Replacing the long-range repulsion in a C₁₁H₁₁ radical with one square by a short-range lower bound

The molecule is C₁₁H₁₁, with the SMILES [CH2]C(C=C)=CC1=CC(C=C)=C1. Its 11 carbons, numbered in that order, have one π orbital each, and the 11 bonds are 1–2–3–4, 5–6–7–8–9–10, 2–5, 6–11 and 8–11. The Hamiltonian is H = −t Σ hᵢⱼ + U Σ nᵢ↑nᵢ↓ + Σ Vᵢⱼ(nᵢ − 1)(nⱼ − 1), where hᵢⱼ = Σσ (c†ᵢσ cⱼσ + h.c.) hops along a bond. Here t = 2.4 eV and U = 8 eV. The geometry is idealized as flat, with bonds of 1.4 Å, regular rings, radial bonds from the rings and 120° angles in the chains; 5–2–3–4, 3–2–5–6, 2–5–6–7 and 11–8–9–10 are trans. The last sum has each pair of atoms once. At r Å apart, Vᵢⱼ is the screened form U/(2√(1 + 0.6117r²)) rounded to 0.01 eV, which at the shortest distances gives 2.70 eV at 1.40 Å, 2.17 eV at 1.98 Å and 1.87 eV at 2.42 Å.

E₀ is the lowest energy of this finite Pariser–Parr–Pople model with 11 π electrons. How much of the repulsion can a short-range model keep, while staying below it as an operator?

Bounds are rounded outwards (lower ones down, upper ones up), and the uniform repulsion W is rounded down. Errors come from the printed numbers.

Up to one-body terms the repulsion is ½Σᵢⱼ Vᵢⱼnᵢnⱼ, with Vᵢᵢ = U. Some of its rows are:
atom 1: 8.00, 2.70, 1.87, 1.66, 1.87, 1.66, 1.17, 1.18, 0.93, 0.76, 1.67
atom 2: 2.70, 8.00, 2.70, 1.87, 2.70, 1.87, 1.28, 1.15, 0.89, 0.76, 1.53
atom 3: 1.87, 2.70, 8.00, 2.70, 1.87, 1.31, 0.99, 0.89, 0.72, 0.63, 1.09
atom 4: 1.66, 1.87, 2.70, 8.00, 1.31, 1.02, 0.81, 0.76, 0.63, 0.56, 0.92
atom 5: 1.87, 2.70, 1.87, 1.31, 8.00, 2.70, 1.77, 1.42, 1.03, 0.89, 1.77
atom 6: 1.66, 1.87, 1.31, 1.02, 2.70, 8.00, 2.70, 2.17, 1.42, 1.15, 2.70

Put xᵢ = nᵢ − 1, so that Σxᵢ = 0; all eigenvalues below are on such neutral vectors. If V − W is positive semidefinite on them, dropping ½x·(V − W)x can only lower the energy. This is Onsager's argument, and it leaves the repulsion W and a one-body potential. The simpler model's ground state, tried in the full H, also gives an upper bound. A uniform on-site W can be as large as V's least eigenvalue, 4.632 eV, whose charge pattern is (0.04, −0.22, 0.08, −0.05, 0.29, −0.51, 0.37, −0.49, 0.24, −0.13, 0.37). With W = 4.63 eV, the dropped term's mean in H's numerical ground state is spread over V's eigenvectors as follows.

eigenvalue v | ⟨x²⟩ along it | ½(v − 4.63)⟨x²⟩
4.632 | 0.5105 | 0.001
4.728 | 0.5229 | 0.026
4.923 | 0.4767 | 0.070
5.255 | 0.4422 | 0.138
5.595 | 0.3948 | 0.190
5.689 | 0.2908 | 0.154
6.380 | 0.2522 | 0.221
6.763 | 0.1418 | 0.151
8.488 | 0.0909 | 0.175
11.668 | 0.0445 | 0.157

A small semidefinite program then chooses, for each of three ranges, a W that is positive semidefinite on neutral vectors and makes that mean nearly least, and V − W ⪰ 0 is checked exactly after rounding. The table has each entry where some W isn't 0.

atom or pair | V | W on-site | W up to one bond | W up to two bonds
1 | 8.00 | 5.47 | 5.74 | 5.67
2 | 8.00 | 4.13 | 5.26 | 6.20
3 | 8.00 | 4.80 | 5.96 | 6.09
4 | 8.00 | 5.28 | 6.52 | 6.45
5 | 8.00 | 5.34 | 5.35 | 6.07
6 | 8.00 | 4.08 | 5.52 | 5.91
7 | 8.00 | 5.09 | 5.67 | 5.50
8 | 8.00 | 4.14 | 4.91 | 6.33
9 | 8.00 | 4.75 | 6.26 | 6.53
10 | 8.00 | 5.35 | 6.57 | 7.08
11 | 8.00 | 5.09 | 5.23 | 5.69
1–2 | 2.70 | 0 | 0.37 | 0.73
2–3 | 2.70 | 0 | 0.44 | 0.99
2–5 | 2.70 | 0 | 0.41 | 0.94
3–4 | 2.70 | 0 | 1.10 | 1.04
5–6 | 2.70 | 0 | 0.52 | 0.85
6–7 | 2.70 | 0 | 0.56 | 0.65
6–11 | 2.70 | 0 | 0.42 | 0.62
7–8 | 2.70 | 0 | 0.25 | 0.70
8–9 | 2.70 | 0 | 0.47 | 1.24
8–11 | 2.70 | 0 | 0.18 | 0.83
9–10 | 2.70 | 0 | 1.22 | 1.56
1–3 | 1.87 | 0 | 0 | 0.01
2–4 | 1.87 | 0 | 0 | 0.40
2–6 | 1.87 | 0 | 0 | 0.28
3–5 | 1.87 | 0 | 0 | 0.29
5–7 | 1.77 | 0 | 0 | 0.13
5–11 | 1.77 | 0 | 0 | −0.03
6–8 | 2.17 | 0 | 0 | 0.45
7–9 | 1.77 | 0 | 0 | −0.02
7–11 | 2.17 | 0 | 0 | 0.02
8–10 | 1.87 | 0 | 0 | 0.68
9–11 | 1.77 | 0 | 0 | 0.20

Each interacting model's energy is certified by Barta's inequality in Lieb's cone of spin-reflection-positive states, in about 0.8 s. The best determinant found gives −17.878 eV, which is 1.890 eV above the last row's upper bound. Errors are measured from that bound, as shares of this correlation energy.

W | largest eigenvalue of V − W | dropped term's mean in H's state | Σ⟨nᵢ↑nᵢ↓⟩ in the simpler model | E₀ ≥ | E₀ ≤ | lower bound's error
none (Hartree) | 11.67 | 8.615 | 2.62 | −31.255 | −16.772 | 608%
uniform on-site | 7.04 | 1.283 | 1.75 | −21.158 | −19.648 | 74%
on-site | 6.87 | 1.008 | 1.70 | −20.855 | −19.679 | 58%
up to one bond | 4.88 | 0.469 | 1.64 | −20.260 | −19.743 | 26%
up to two bonds | 3.48 | 0.223 | 1.61 | −19.998 | −19.762 | 12%
all of V | 0.00 | 0.000 | 1.58 | −19.769 | −19.768 | –

Cutting V off in the fluctuations x, while keeping the one-body potential, isn't safe. Taking U alone or U and the bonds' Vᵢⱼ as W leaves least eigenvalues of −3.37 and −3.98 eV in V − W, and gives energies of about −16.224 and −19.535 eV, both above E₀.